Nine protons in the 0h11/2 shell with a 1/r repulsion: bounds on the lowest I = 9/2 level

Nine protons occupy one j = 11/2 orbit, a finite basis of 12 states. In MeV,
H = 2 n₀ + 1.75 n₂ + 1.58 n₄ + 1.48 n₆ + 1.44 n₈ + 1.48 n₁₀,
where n_J counts the pairs of angular momentum J = 0, 2, …, 10. The pair energies are the matrix elements of 1/r between oscillator orbitals, scaled and rounded. Bound E, the lowest of the two levels with total spin I = 9/2.

Bounds are rounded outwards (lower ones down, upper ones up), and the certificate's collected terms down. Gaps and percentages come from the printed numbers.

⟨H⟩ depends only on the mean n_J ≥ 0, so minimizing it under any conditions that every state obeys bounds E from below. There are 9·8/2 = 36 pairs, so E ≥ 36·1.44 = 51.84. Written as a sum over pairs, I² fixes X = 6 n₂ + 20 n₄ + 42 n₆ + 72 n₈ + 110 n₁₀ at I(I + 1) + 9·7·j(j + 1) = 99/4 + 9009/4 = 2277. These sum rules give 52.260, at n₆ = 21/2 and n₈ = 51/2.

The square of the rank-k multipole operator (k = 2, …, 11) can't be negative. Recoupled into pairs, it is G_k = 9 + 2 Σ R_k(J) n_J ≥ 0, with R_k(J) = −12{11/2 11/2 J; 11/2 11/2 k} (a 6j symbol). The three holes form pairs too. In a channel of w = 2J + 1 states, reordering the operators counts h_J = n_J + w(1 − 2·9/12) ≥ 0 of them, so n₀ ≥ 1/2, n₂ ≥ 5/2, n₄ ≥ 9/2, n₆ ≥ 13/2, n₈ ≥ 17/2 and n₁₀ ≥ 21/2. With v particles unpaired (the seniority), the quasi-spin Casimir gives n₀ = (9 − v)(5 − v)/24. Only v = 3 occurs here, so n₀ = 1/2.

Of these 17 inequalities the minimum violates eight. Each step imposes the violated one that raises the bound most. Only the closest runners-up are named, and bounds come from the unrounded minima.
1. G₂ = 9 + (10010 n₀ + 7562 n₂ + 2690 n₄ − 2590 n₆ − 5110 n₈ − 550 n₁₀)/5005 is −22.5 there. Imposing G₂ ≥ 0 gives E ≥ 53.705, at n₄ = 17/4, n₆ = 153/8 and n₁₀ = 101/8. In its place, n₁₀ ≥ 21/2 would give 53.212, n₂ ≥ 5/2 would give 52.815 and G₈ (which was −9.1) would give 52.756.
2. G₄ = 9 + (6006 n₀ + 1614 n₂ − 2593 n₄ − 525 n₆ + 2373 n₈ − 2871 n₁₀)/3003 is −10.1 there. Imposing G₄ ≥ 0 gives E ≥ 53.935, at n₄ = 189/16, n₆ ≈ 1.78, n₈ ≈ 13.13 and n₁₀ ≈ 9.28. In its place, n₂ ≥ 5/2 would give 53.921, n₈ ≥ 17/2 would give 53.854 and n₀ ≥ 1/2 would give 53.848.
3. Imposing n₀ ≥ 1/2 gives E ≥ 54.034, at n₀ = 1/2, n₄ = 147/16, n₆ ≈ 5.86, n₈ ≈ 10.60 and n₁₀ ≈ 9.85. In its place, n₂ ≥ 5/2 would give 54.019.
4. Imposing n₂ ≥ 5/2 gives E ≥ 54.117, at n₀ = 1/2, n₂ = 5/2, n₄ = 9/16, n₆ ≈ 17.23, n₈ ≈ 3.83 and n₁₀ ≈ 11.37. In its place, n₁₀ ≥ 21/2 would give 54.070.
5. Imposing n₄ ≥ 9/2 gives E ≥ 54.238, at n₀ = 1/2, n₂ = 5/2, n₄ = 9/2, n₆ ≈ 8.20, n₈ = 811/76 and n₁₀ ≈ 9.63. In its place, G₈ (which was −3.8) would give 54.212.
6. Imposing n₁₀ ≥ 21/2 gives E ≥ 54.317, at n₀ = 1/2, n₂ = 5/2, n₄ = 9/2, n₆ = 93/10, n₈ = 87/10 and n₁₀ = 21/2.
Now all 17 hold, and G₂ and G₄ are no longer tight. For a certificate, subtract the conditions with rounded multipliers, collect terms, and give all 36 pairs the lowest coefficient:
H ≥ H − 0.464 h₀ − 0.222 h₂ − 0.07067 h₄ − 0.09067 h₁₀ + 0.001333 (X − 2277)
≥ −0.97820 + 1.53600 n₀ + 1.53599 n₂ + 1.53599 n₄ + 1.53598 n₆ + 1.53597 n₈ + 1.53596 n₁₀
≥ −0.97820 + 36·1.53596 ≥ 54.316. The unrounded certificate, which isn't printed, proves the stronger 54.317.
Leaving out one group at a time, the linear program falls to 53.997 without the hole pairs, and can spare seniority, the even-rank G_k or the odd-rank G_k.

Trial states in this sector bound E from above. One of greatest G₂, with n_J ≈ 0.50, 3.85, 5.11, 6.54, 8.50, 11.50, gives E ≤ 54.750. The best I = 9/2 vector in 12 determinants (20 ms), with n_J ≈ 0.50, 2.53, 5.07, 8.25, 9.14, 10.51, gives E ≤ 54.366. The best vector's excess of 0.050 MeV over 54.316 comes from the certificate's terms (multiplier times value in the unrounded state), led by 0.07067·0.571 for h₄ (81%) and 0.222·0.0329 for h₂ (15%). The other 4% is rounding and smaller terms.

For O of the form a†a†a† (T1) or a†a†a (T2), the three-body terms of O†O + OO† ≥ 0 cancel, which leaves 28 matrix conditions on the n_J, of size ≤ 6. Step 6 violates five, above all T2 at rank 7/2. That one implies −144 n₀ + 174 n₂ + 112 n₄ − 80 n₆ + 33 n₈ − 41 n₁₀ ≥ 0, where step 6 has −20, and this cut alone gives 54.322. With all 28, a minimum (uncertified) has n_J ≈ 0.50, 2.50, 4.62, 9.08, 8.79, 10.50.
conditions | E ≥ | gap | time
sum rules | 52.260 | 376% | <1 ms
linear program | 54.317 | 8.8% | 2 ms
+ T1 | 54.317 | 8.8% | 20 ms
+ T2 | 54.325 | 7.3% | 50 ms
Gaps to the upper bound are shares of the 0.56 MeV spread of the pair energies. So 54.325 ≤ E ≤ 54.366 MeV, with the lower bound from the T2 row, whose own certificate isn't printed.

Nearby spins have these numbers of levels, two lower bounds and upper bound.
I | levels | linear program | + T1, T2 | E ≤
3/2 | 1 | 54.393 | 54.393 | 54.394
5/2 | 1 | 54.370 | 54.370 | 54.465
7/2 | 1 | 54.338 | 54.346 | 54.545
9/2 | 2 | 54.317 | 54.325 | 54.366
11/2 | 2 | 54.302 | 54.303 | 54.465
13/2 | 1 | 54.285 | 54.285 | 54.567
15/2 | 2 | 54.265 | 54.265 | 54.293
17/2 | 1 | 54.242 | 54.251 | 54.373
A further trial vector, of unrestricted spin, puts the ground state at or below 54.250. Run on all 12 possible spins, listed or not, the linear program leaves 17/2 ≤ I ≤ 23/2 for it, the least bound among the rest being 54.265 at I = 15/2. Adding T1 and T2 leaves I = 19/2, 21/2 or 23/2, the least bound among the rest being 54.251 at I = 17/2.